Size consistency of a 2-RDM bound: one Si–H σ bond and one Si–S π bond of silanethione with its Si–H4 bond stretched to 2.60 Å, far from a copy

A. Silanethione (H₂SSi, SMILES S=[SiH2]), with its Si–H4 bond stretched from 1.45 to 2.60 Å. Bond lengths in Å: S–Si 1.98. We keep 4 electrons in 4 atom-centred combinations of RHF/6-31G* orbitals, and freeze the other 28. They are 1 = sp(Si→H4), 2 = s(H4), 3 = p(S), 4 = p(Si).

B is a copy of A, with orbitals 5, 6, 7 and 8.

H = Σ h_pq E_pq + ½ Σ (pq|rs)(E_pq E_rs − δ_qr E_ps), where E_pq = a_p†a_q + b_p†b_q, and a and b annihilate up and down electrons. Our bounds are for this finite model, defined by these rounded integrals, with h_pq = h_qp, (pq|rs) = (qp|rs) = (rs|pq) and all others zero. All energies are in millihartree.
h11 = −1122, h22 = −1049, h33 = −1089, h44 = −1017, h55 = −1122, h66 = −1049, h77 = −1089, h88 = −1017, h12 = −78, h34 = −79, h56 = −78, h78 = −79
(11|11) = 424, (11|22) = 255, (11|33) = 218, (11|44) = 340, (22|22) = 597, (22|33) = 144, (22|44) = 193, (33|33) = 474, (33|44) = 234, (44|44) = 383, (55|55) = 424, (55|66) = 255, (55|77) = 218, (55|88) = 340, (66|66) = 597, (66|77) = 144, (66|88) = 193, (77|77) = 474, (77|88) = 234, (88|88) = 383
(12|12) = 7, (13|13) = 3, (14|14) = 34, (23|23) = 1, (24|24) = 1, (34|34) = 4, (56|56) = 7, (57|57) = 3, (58|58) = 34, (67|67) = 1, (68|68) = 1, (78|78) = 4
(11|12) = 5, (11|34) = −5, (22|12) = 3, (22|34) = −3, (33|12) = −18, (33|34) = 2, (44|12) = −5, (44|34) = 1, (55|56) = 5, (55|78) = −5, (66|56) = 3, (66|78) = −3, (77|56) = −18, (77|78) = 2, (88|56) = −5, (88|78) = 1
(12|34) = −1, (13|14) = −4, (13|23) = −1, (13|24) = −1, (14|24) = 2, (56|78) = −1, (57|58) = −4, (57|67) = −1, (57|68) = −1, (58|68) = 2

A and B are so far apart that they don't interact, but we treat them as one system, with one electron removed, so N = 7. Does the error of a lower bound add over the two, and how cheaply can we bound the energy E of the lowest doublet to within 2, using no density matrix that covers a whole molecule? The variational 2-RDM (two-electron reduced density matrix) lower bound, or bootstrap, is a semidefinite program. Its unknowns are the one- and two-body moments (expectation values), and it minimizes ⟨H⟩ under conditions that the true state meets. The moments that it finds, the minimizer, need not be those of any state. They can be taken real, and averaged over spin rotations, the changes of orbitals' signs that leave H unchanged and a common phase of A's orbitals. For an open shell, averaging over rotations makes the program smaller but the bound weaker. We start with the sum rules ⟨N⟩ = 7, ⟨E_pq N⟩ = 7⟨E_pq⟩ and ⟨S²⟩ = ¾, and with ⟨O†O⟩ ≥ 0 for every O that removes two electrons (the P condition), adds two (Q) or moves one (G). At each step we try further conditions, going on to larger ones, up to a limit, if none gains much. We shortlist them by their results, and from that list keep the cheapest that meets the target, or else the cheapest that gains at least nine tenths as much as the best.

For orbital 1, say, α1 = a1†a1, β1 = b1†b1, α1′ = 1 − α1, n1 = E11, m1 = 2 − n1, q1 = n1 − 1, S1 is its spin, and s1 and d1 project on single and double occupation. A configuration lists the number of electrons in each orbital. The upper bound comes from a trial state, here an equal mixture of the two degenerate lowest doublet eigenvectors, at −5911.77. Its main configurations, with their weights rounded down, are 11111110 14.0%, 11101111 14.0%, 11201110 11.5%, 11101120 11.5%, 11112010 3.2%, 20101111 3.2%. Numbers are computed in floating point unless they are called proved. Proved bounds are rounded outwards. Unproved energies and gains can be off by 1 in their last digit, as we round them so that they add up. Working uses the printed numbers, an expectation value given without working uses the unrounded moments, and a 0 may be a small number rounded.

The best way to share the electrons is A with 3 electrons and spin ½, at −2765.30, and B with 4 electrons and spin 0, at −3146.47, or the reverse. On each alone, P, Q and G leave gaps of 1.42 and 1.75, which add up to 3.17. H has no terms that link A and B, so equally good minimizers can differ in the moments that do, and a difference or violation there may cost no energy.

Step 1. P, Q and G give −5969.34, which leaves a gap of 57.57. We show a few of the moments, rounded, in units of 10⁻³. We mostly pick ones that differ a lot from the trial state's, or that a test below depends on.
moment | meaning | trial state | minimizer
q1 | excess electrons in sp(Si→H4) of A | 37 | −95
q5 | excess electrons in sp(Si→H4) of B | 37 | −95
q1n4 | excess electrons in sp(Si→H4) of A times electrons in p(Si) of A | −15 | −162
q2q3 | excess electrons in s(H4) of A times excess electrons in p(S) of A | 2 | −59
S3·S4 | spin correlation of p(S) of A and p(Si) of A | −197 | −303
E43 | an electron from p(S) of A to p(Si) of A | 566 | 640
E87 | an electron from p(S) of B to p(Si) of B | 566 | 640
Against the trial state, the minimizer changes the terms of H that move no electrons by −63.4. Among the others, it saves most on moving an electron from p(S) of A to p(Si) of A (−10.5), then an electron from p(S) of B to p(Si) of B (−10.5).

From the trial state to the minimizer, A's mean number of electrons goes 3.5000 → 3.5000, its variance 0.2500 → 0.0096 and its squared spin 0.3750 → 0.4169. A's energy changes by −28.785, and B's by −28.785.

At each step we separately build a bound on each molecule's own energy, and may reserve a numbered test for one of them, even if other kinds of test promise more. To find the other numbered tests, we scan thousands of simple inequalities at the minimizer, and pick a few that it breaks, favouring short ones with a large estimated gain.

(1) X = q1 + q2 + q3 + n4, the electrons in molecule A less 3, takes integer values, so X² ≥ X.
⟨X⟩ = ⟨q1 + q2 + q3 + n4⟩ = −95 + (−66) + 166 + 495 = 500
⟨X²⟩ = ⟨3 + n4 − s1 − s2 − s3 + 2 d4 + 2 q1q2 + 2 q1q3 + 2 q1n4 + 2 q2q3 + 2 q2n4 + 2 q3n4⟩ = 3000 + 495 − 713 − 788 − 735 + 2(18) + 2(−178) + 2(−13) + 2(−162) + 2(−59) + 2(−14) + 2(−91) = 261
⟨½X(X − 1)⟩ = ½(261) − ½(500) = −119.5, which is impossible. The trial state gives 0.

(2) Let F be the part of H on molecule A.
Diagonalizing it for each number of electrons and spin that can occur there, and rounding down to eighths, shows that F is at least: (0, 0) 0, (1, ½) −1171.625, (2, 0) −2123, (2, 1) −2126.25, (3, ½) −2765.375, (3, 3/2) −2682.75, (4, 0) −3146.5, (4, 1) −3046.75, (4, 2) −2943, (5, ½) −3117.25, (5, 3/2) −2999.375, (6, 0) −2780.75, (6, 1) −2797.5, (7, ½) −2185.625, (8, 0) −1240.
With X = n1 + n2 + n3 + n4 − 3, it follows that F ≥ L = −2765.5 − 381 X. This is a subsystem constraint.
As plain numbers, the minimizer has ⟨F⟩ = −2984.67 and ⟨X⟩ = 0.5, so ⟨F − L⟩ = −2984.67 + 2765.5 + 381(0.5) = −28.67, which is impossible. The trial state gives 0.12.

Erdahl's T1 condition is ⟨O†O + OO†⟩ ≥ 0 for any sum O of products of three annihilators. The three-body terms cancel. T2 is like T1, but for products of a creator followed by two annihilators. T2′ extends T2 by letting each of its two squares add its own single annihilators, on any of the same orbitals, to O. Braces limit O to some orbitals. Three sets in braces give the orbitals for each of O's three factors. We can ask that a few orbitals have a positive reduced density matrix, with only the electron numbers and spins that the other orbitals can complete. Its higher moments are new unknowns, shared with any other condition on those orbitals.
A condition's cost is its number of Lagrange multipliers: one for an equation or inequality, and r(r + 1)/2 for each spin block with r rows, which makes 6304 for P, Q and G. Its least eigenvalue is that of its matrix at the current minimizer, in the moments' units, with a row for each distinct product of operators. Its gain is the rise in the bound when we add it and solve again. A density matrix has a row for each allowed state. Higher moments are chosen to make the least eigenvalue as large as possible, even where kept conditions share them.
We usually include T1 or T2 on one whole molecule, drawn at random. To search for good orbitals for another condition, we estimate the gains of many choices, solve with up to three of the most promising, and list the best. Other candidates may just take the orbitals of a numbered test. In all we solve with 13 conditions, and list 8.
condition | cost | least eigenvalue | gain
(2) alone | 1 | – | 28.28
(1) alone | 1 | – | 39.11
T1 on {6,7}{5,6,7}{5,7,8} | 146 | −47 | 6.35
T1 on {5,6,7,8} | 220 | −50 | 10.51
T2′ on {2,4}†{1,2}{1,2,3} | 321 | −19 | 1.49
density matrix of {1,2,3,7} | 944 | −0.53 | 2.59
T2 on {5,6,8}†{5,6,7}{5,6,8} | 1074 | −35 | 1.84
T2 on {1,2,3,4} | 2380 | −52 | 3.42
We keep (1) alone, and the gap falls to 18.46.

Step 2.
moment | meaning | trial state | minimizer
q1 | excess electrons in sp(Si→H4) of A | 37 | −44
S2·S3 | spin correlation of s(H4) of A and p(S) of A | 7 | −77
S6·S7 | spin correlation of s(H4) of B and p(S) of B | 7 | −77
E43 | an electron from p(S) of A to p(Si) of A | 566 | 607
E21q3 | an electron from sp(Si→H4) of A to s(H4) of A, times excess electrons in p(S) of A | 145 | 271

A's mean number of electrons goes 3.5000 → 3.5000, its variance 0.2500 → 0.2500 and its squared spin 0.3750 → 0.3807. A's energy changes by −9.23, and B's by −9.23.

(3) X = −q1 − q2, or 2 less the electrons in sp(Si→H4) of A and s(H4) of A, takes integer values, so X² ≥ X.
⟨X⟩ = ⟨−q1 − q2⟩ = −(−44) − (−35) = 79
⟨X²⟩ = ⟨2 − s1 − s2 + 2 q1q2⟩ = 2000 − 771 − 781 + 2(−211) = 26
⟨½X(X − 1)⟩ = ½(26) − ½(79) = −26.5, which is impossible. The trial state gives 0.7.

(4) This tests the amplitude for moving an electron from sp(Si→H4) of A to s(H4) of A with the T2 operators u = E23a3, v = E13a3 and w = E14a3, writing (u,v) for ⟨u†v + vu†⟩.
(u,u) = ⟨½ − ½ s3 − ½ q2q3⟩ = 500 − ½(710) − ½(−10) = 150
(v,v) = ⟨½ − ½ s3 − ½ q1q3⟩ = 500 − ½(710) − ½(12) = 139
(w,w) = ⟨½ + ½ q1 − ½ q3 − ½ q1q3 − ½ q1n4 + ½ q3n4 − 2 S1·S4⟩ = 500 + ½(−44) − ½(179) − ½(12) − ½(−83) + ½(−74) − 2(43) = 301
(u,v) = ⟨−½ E21q3⟩ = −½(271) = −135.5
(u,w) = ⟨½ E41E23⟩ = ½(−316) = −158
(v,w) = ⟨½ E43 − ½ E43m3 + ½ E13E41⟩ = ½(607) − ½(217) + ½(−405) = −7.5
For O = 5u + 4v + 2w, (O,O) = 25(150) + 16(139) + 4(301) + 40(−135.5) + 20(−158) + 16(−7.5) = −1522, which is impossible. The trial state gives 2297. Mixing in 1522/3819 ≈ 40% of the trial state would repair it, so alone it can close at most that much of the gap.

(5) Let F be the part of H on molecule A.
Diagonalizing it for each number of electrons and spin that can occur there shows that F is at least: (0, 0) 0, (1, ½) −1171.625, (2, 0) −2123, (2, 1) −2126.25, (3, ½) −2765.375, (3, 3/2) −2682.75, (4, 0) −3146.5, (4, 1) −3046.75, (4, 2) −2943, (5, ½) −3117.25, (5, 3/2) −2999.375, (6, 0) −2780.75, (6, 1) −2797.5, (7, ½) −2185.625, (8, 0) −1240.
With X = n1 + n2 + n3 + n4 − 4 and T = S1 + S2 + S3 + S4, it follows that F ≥ L = −3147.75 − 238 X + 122 X² + 28 T².
As plain numbers, the minimizer has ⟨F⟩ = −2965.11, ⟨X⟩ = −0.5, ⟨X²⟩ = 0.5 and ⟨T²⟩ = 0.3807, so ⟨F − L⟩ = −2965.11 + 3147.75 + 238(−0.5) − 122(0.5) − 28(0.3807) ≈ −8.02, which is impossible. The trial state gives 1.37. So alone it can close at most 8.02/9.39 ≈ 85% of the gap.

We solve with 16 conditions, and list 11.
condition | cost | least eigenvalue | gain
(4) alone | 1 | – | 0.57
(5) alone | 1 | – | 0.80
(4) with any coefficients | 6 | −35 | 0.57
density matrix of {1,2} | 15 | −3.9 | 1.02
(3) for every choice of orbitals | 28 | – | 2.26
T1 on {6,7}{5,6,8}{5,7,8} | 181 | −55 | 4.06
T2 on {5,6,7,8}†{6}{5,6,7} | 246 | −34 | 0.56
T1 on {1,2,4,7,8} | 875 | −28 | 2.92
T2′ on {1,2,3,4}†{1,2}{1,2,3} | 898 | −70 | 2.18
density matrix of {1,2,3,7} | 944 | −0.51 | 3.14
T2 on {1,2,3,4} | 2380 | −64 | 4.77
The last addition has raised the gain of T2 on {1,2,3,4} from 3.42 to 4.77. We keep T2 on {1,2,3,4}, and the gap falls to 13.69.

Step 3.
moment | meaning | trial state | minimizer
q5 | excess electrons in sp(Si→H4) of B | 37 | −54
s6 | s(H4) of B singly occupied | 760 | 782
S6·S7 | spin correlation of s(H4) of B and p(S) of B | 7 | −48
E87 | an electron from p(S) of B to p(Si) of B | 566 | 654
E65q7 | an electron from sp(Si→H4) of B to s(H4) of B, times excess electrons in p(S) of B | 145 | 309

A's mean number of electrons goes 3.5000 → 3.4096, its variance 0.2500 → 0.2418 and its squared spin 0.3750 → 0.4933. A's energy changes by +30.17, and B's by −43.86.

(6) X = −q5 − q6, or 2 less the electrons in sp(Si→H4) of B and s(H4) of B, takes integer values, so X² ≥ X.
⟨X⟩ = ⟨−q5 − q6⟩ = −(−54) − (−19) = 73
⟨X²⟩ = ⟨2 − s5 − s6 + 2 q5q6⟩ = 2000 − 769 − 782 + 2(−208) = 33
⟨½X(X − 1)⟩ = ½(33) − ½(73) = −20, which is impossible. The trial state gives 0.7.

(7) Let F be the part of H on molecule B.
Diagonalizing it for each number of electrons and spin that can occur there shows that F is at least: (0, 0) 0, (1, ½) −1171.625, (2, 0) −2123, (2, 1) −2126.25, (3, ½) −2765.375, (3, 3/2) −2682.75, (4, 0) −3146.5, (4, 1) −3046.75, (4, 2) −2943, (5, ½) −3117.25, (5, 3/2) −2999.375, (6, 0) −2780.75, (6, 1) −2797.5, (7, ½) −2185.625, (8, 0) −1240.
With X = n5 + n6 + n7 + n8 − 4 and T = S5 + S6 + S7 + S8, it follows that F ≥ L = −3147.75 − 238 X + 122 X² + 28 T².
As plain numbers, the minimizer has ⟨F⟩ = −2999.75, ⟨X⟩ = −0.4096, ⟨X²⟩ = 0.4096 and ⟨T²⟩ = 0.3138, so ⟨F − L⟩ = −2999.75 + 3147.75 + 238(−0.4096) − 122(0.4096) − 28(0.3138) ≈ −8.24, which is impossible. The trial state gives 1.37.

The Brillouin conditions are ⟨[H, E_pq]⟩ = 0, which holds in any eigenstate.
We solve with 15 conditions, and list 11.
condition | cost | least eigenvalue | gain
(7) alone | 1 | – | 0.82
density matrix of {5,6} | 15 | −3.0 | 0.81
(6) for every choice of orbitals | 28 | – | 2.39
Brillouin conditions | 28 | – | 0.00
T2 on {7,8}†{5,6}{5,6} | 39 | −38 | 0.50
T1 on {5,7}{6,7}{5,6,8} | 130 | −44 | 2.44
T1 on {6,7}{5,6,8}{5,7,8} | 181 | −48 | 3.56
T1 on {1,2,3,4} | 220 | −20 | 1.66
T2′ on {5,6,7,8}†{6,7}{6,7} | 310 | −31 | 0.72
T1 on {1,3,4,7,8} | 875 | −13 | 1.64
density matrix of {1,5,7,8} | 944 | −0.24 | 2.45
We keep T1 on {6,7}{5,6,8}{5,7,8}, and the gap falls to 10.13.

Step 4. The unit is now 10⁻⁴.
moment | meaning | trial state | minimizer
q5n8 | excess electrons in sp(Si→H4) of B times electrons in p(Si) of B | −148 | −736
S2·S3 | spin correlation of s(H4) of A and p(S) of A | 75 | −311
S7·S8 | spin correlation of p(S) of B and p(Si) of B | −1969 | −3092
E87 | an electron from p(S) of B to p(Si) of B | 5660 | 6988
E65E87 | electrons from sp(Si→H4) of B to s(H4) of B and from p(S) of B to p(Si) of B | 5022 | 6905
Against the trial state, the minimizer changes the terms of H that move no electrons by −10.4. Among the others, it saves most on moving an electron from p(S) of B to p(Si) of B (−21.7).

A's mean number of electrons goes 3.5000 → 3.3034, its variance 0.2500 → 0.2113 and its squared spin 0.3750 → 0.5765. A's energy changes by +70.795, and B's by −80.927.

(8) An odd number of electrons in molecule B leaves a net spin. With Y = q5 + q6 + q7 + n8 and T = S5 + S6 + S7 + S8, Y + 2Tz is odd, so its square is at least 1, and averaging over rotations gives 3Y² + 4T² ≥ 3.
⟨Y²⟩ = ⟨3 + n8 − s5 − s6 − s7 + 2 d8 + 2 q5q6 + 2 q5q7 + 2 q5n8 + 2 q6q7 + 2 q6n8 + 2 q7n8⟩ = 6966
⟨T²⟩ = ⟨¾ s5 + ¾ s6 + ¾ s7 + ¾ s8 + 2 S5·S6 + 2 S5·S7 + 2 S5·S8 + 2 S6·S7 + 2 S6·S8 + 2 S7·S8⟩ = 1454
⟨3Y² + 4T² − 3⟩ = 3(6966) + 4(1454) − 30000 = −3286, which is impossible. The trial state gives 0.

Doublet or quartet limits O to that spin.
We solve with 18 conditions, and list 11.
condition | cost | least eigenvalue | gain
(8) alone | 1 | – | 0.06
T2′ on {5,6}†{7}{7,8} | 108 | −77 | 0.24
T1 on {1,2,3,4} | 220 | −214 | 1.80
T1 on {5,6,7,8} | 220 | −33 | 0.07
T2′ on {5,7,8} | 606 | −47 | 0.71
density matrix of {1,5,7,8} | 944 | −1.0 | 1.67
density matrix of {3,5,7,8} | 944 | −1.0 | 1.67
quartet T2 on {5,7,8}†{3,5,6,7,8}{4,5,6,7,8} | 1035 | −92 | 0.40
T2 on {5,6,7}†{5,6,7}{5,7,8} | 1074 | −169 | 0.86
T2′ on {5,6,7,8}†{5,6,7}{5,6,7,8} | 2646 | −346 | 4.25
T1 on {1,2,3,4,7,8} | 2695 | −214 | 1.99
We keep T2′ on {5,6,7,8}†{5,6,7}{5,6,7,8}, and the gap falls to 5.88.

Step 5.
moment | meaning | trial state | minimizer
q1 | excess electrons in sp(Si→H4) of A | 369 | −187
s3 | p(S) of A singly occupied | 7204 | 7280
q3n4 | excess electrons in p(S) of A times electrons in p(Si) of A | −702 | −795
S2·S3 | spin correlation of s(H4) of A and p(S) of A | 75 | −168
E87 | an electron from p(S) of B to p(Si) of B | 5660 | 6053

A's mean number of electrons goes 3.5000 → 3.4354, its variance 0.2500 → 0.2458 and its squared spin 0.3750 → 0.4704. A's energy changes by +20.297, and B's by −26.173.

(9) X = q3 + n4, the electrons in p(S) of A and p(Si) of A less 1, takes integer values, so X² ≥ X.
⟨X⟩ = ⟨q3 + n4⟩ = 1582 + 3620 = 5202
⟨X²⟩ = ⟨1 + n4 − s3 + 2 d4 + 2 q3n4⟩ = 10000 + 3620 − 7280 + 2(131) + 2(−795) = 5012
⟨½X(X − 1)⟩ = ½(5012) − ½(5202) = −95, which is impossible. The trial state gives 10.

We solve with 12 conditions, and list 9.
condition | cost | least eigenvalue | gain
(9) alone | 1 | – | 0.21
density matrix of {3,4} | 15 | −16 | 0.39
Brillouin conditions | 28 | – | 0.00
density matrix of {1,2,5,6} | 944 | −3.4 | 1.48
density matrices of {1,2,5,6} and {3,4,7,8} | 1888 | −3.4 | 2.24
T2′ on {1,2,3,4}†{1,3,4}{1,2,3,4} | 2646 | −95 | 1.56
T1 on {1,2,3,4,7,8} | 2695 | −200 | 1.66
T2 on {1,2,3,4,8}†{2,3,4}{1,3,4,8} | 6085 | −19 | 0.02
all of T1 | 15792 | −200 | 1.69
We keep the density matrices of {1,2,5,6} and {3,4,7,8}, and the gap falls to 3.64.

Step 6.
moment | meaning | trial state | minimizer
S1·S3 | spin correlation of sp(Si→H4) of A and p(S) of A | −92 | 78
S2·S3 | spin correlation of s(H4) of A and p(S) of A | 75 | −115
E43 | an electron from p(S) of A to p(Si) of A | 5660 | 5773
E43q5 | an electron from p(S) of A to p(Si) of A, times excess electrons in sp(Si→H4) of B | 400 | 305
E43q6 | an electron from p(S) of A to p(Si) of A, times excess electrons in s(H4) of B | −411 | −558

A's mean number of electrons goes 3.5000 → 3.5140, its variance 0.2500 → 0.2498 and its squared spin 0.3750 → 0.3762. A's energy changes by −7.59, and B's by +3.95.

(10) This tests the amplitude for moving an electron from p(S) of A to p(Si) of A with the T2 operators u = b4†a5b6, v = b4†b5a6, w = b3†a5b6 and x = b3†b5a6.
(u,u) = ⟨β4′α5β6 + β4α5′β6′⟩ = ⟨¼ + ¼ q5 + ¼ q6 − ¼ n4q5 − ¼ n4q6 + ¼ q5q6 + ⅓ S4·S5 − ⅓ S4·S6 − ⅓ S5·S6⟩ = 3772
(v,v) = ⟨β4′β5α6 + β4β5′α6′⟩ = ⟨¼ + ¼ q5 + ¼ q6 − ¼ n4q5 − ¼ n4q6 + ¼ q5q6 − ⅓ S4·S5 + ⅓ S4·S6 − ⅓ S5·S6⟩ = 3767
(w,w) = ⟨β3′α5β6 + β3α5′β6′⟩ = ⟨¼ − ¼ q3q5 − ¼ q3q6 + ¼ q5q6 + ⅓ S3·S5 − ⅓ S3·S6 − ⅓ S5·S6⟩ = 3814
(x,x) = ⟨β3′β5α6 + β3β5′α6′⟩ = ⟨¼ − ¼ q3q5 − ¼ q3q6 + ¼ q5q6 − ⅓ S3·S5 + ⅓ S3·S6 − ⅓ S5·S6⟩ = 3808
(u,v) = ⟨−a5†b6†b5a6⟩ = ⟨⅔ S5·S6⟩ = −3755
(u,w) = ⟨b4†b3 − b4†b3α5 − b4†b3β6⟩ = ⟨−⅓ E43q5 − ⅙ E43q6 − ⅙ E53E45 + ⅙ E63E46⟩ = 64
(u,x) = 0
(v,w) = 0
(v,x) = ⟨b4†b3 − b4†b3β5 − b4†b3α6⟩ = ⟨−⅙ E43q5 − ⅓ E43q6 + ⅙ E53E45 − ⅙ E63E46⟩ = 62
(w,x) = ⟨−a5†b6†b5a6⟩ = ⟨⅔ S5·S6⟩ = −3755
For O = 3u + 3v − 2w − 2x, (O,O) = 9(3772) + 9(3767) + 4(3814) + 4(3808) + 18(−3755) − 12(64) − 12(0) − 12(0) − 12(62) + 8(−3755) = −803, which is impossible. The trial state gives 170. So alone it can close at most 803/973 ≈ 83% of the gap.

We solve with 10 conditions, and list 8.
condition | cost | least eigenvalue | gain
(10) alone | 1 | – | 0.08
T1 on {5,6,7,8} | 220 | −5.1 | 0.01
density matrix of {3,4,5,6} | 944 | −1.3 | 0.81
T1 on {1,2,3}{2,4,7}{1,2,3,4,8} | 1446 | −135 | 0.12
T2′ on {1,2,3,4}†{1,2,4}{1,3,4} | 2380 | −37 | 0.74
T2′ on {1,2,3,4,7,8}†{3,4}{1,2,3,7,8} | 9486 | −56 | 0.48
T2 on {1,2,3,4,7,8}†{1,2,3}{2,3,4,7,8} | 14874 | −317 | 0.03
all of T1 | 15792 | −215 | 0.31
We keep the density matrix of {3,4,5,6}, and the gap falls to 2.83.

We stop here, at our limit of six steps.

In place of our additions, the density matrices of {1,2,3,4} and {5,6,7,8} would treat each molecule exactly, cost 1888 and leave 0.00. Since H conserves A's number of electrons, we could also fix it with further sum rules, and take the least of the bounds for all possible numbers. For those nearest the trial state's, P, Q and G alone then give −5245.59 for 2, −5915.03 for 3, −5915.03 for 4 and −5245.59 for 5.

Our six additions cost 8040, and fall short of the target. Leaving out each addition in turn would lose 36.49, 4.64, 0.22, 2.35, 2.20 and 0.81. For comparison, P, Q and G would leave 38.33 with all of T1 at a cost of 15792, or 47.38 with all of T2′ at a cost of 164856.

For the member of the multiplet with Sz = S, which S₊ annihilates, instead of the average over rotations, P, Q and G alone would cost 18200 and leave an energy gap of 53.37.

For the conditions that we kept, the Lagrange multipliers write H as a constant plus terms with nonnegative expectation values (a sum-of-squares certificate, too long to print). Rounding them and the trial state, checking in exact arithmetic and rounding the result outwards proves −5914.60 ≤ E ≤ −5911.76.
Evaluating the certificate in the trial state shows where the remaining gap is, rounded so as to add up: 0.33 in P, 0.42 in G, 1.11 in T2 on {1,2,3,4}, 0.02 in T1 on {6,7}{5,6,8}{5,7,8}, 0.40 in T2′ on {5,6,7,8}†{5,6,7}{5,6,7,8}, 0.38 in the density matrices of {1,2,5,6} and {3,4,7,8} and 0.17 in the density matrix of {3,4,5,6}. The other conditions have under 0.01 each.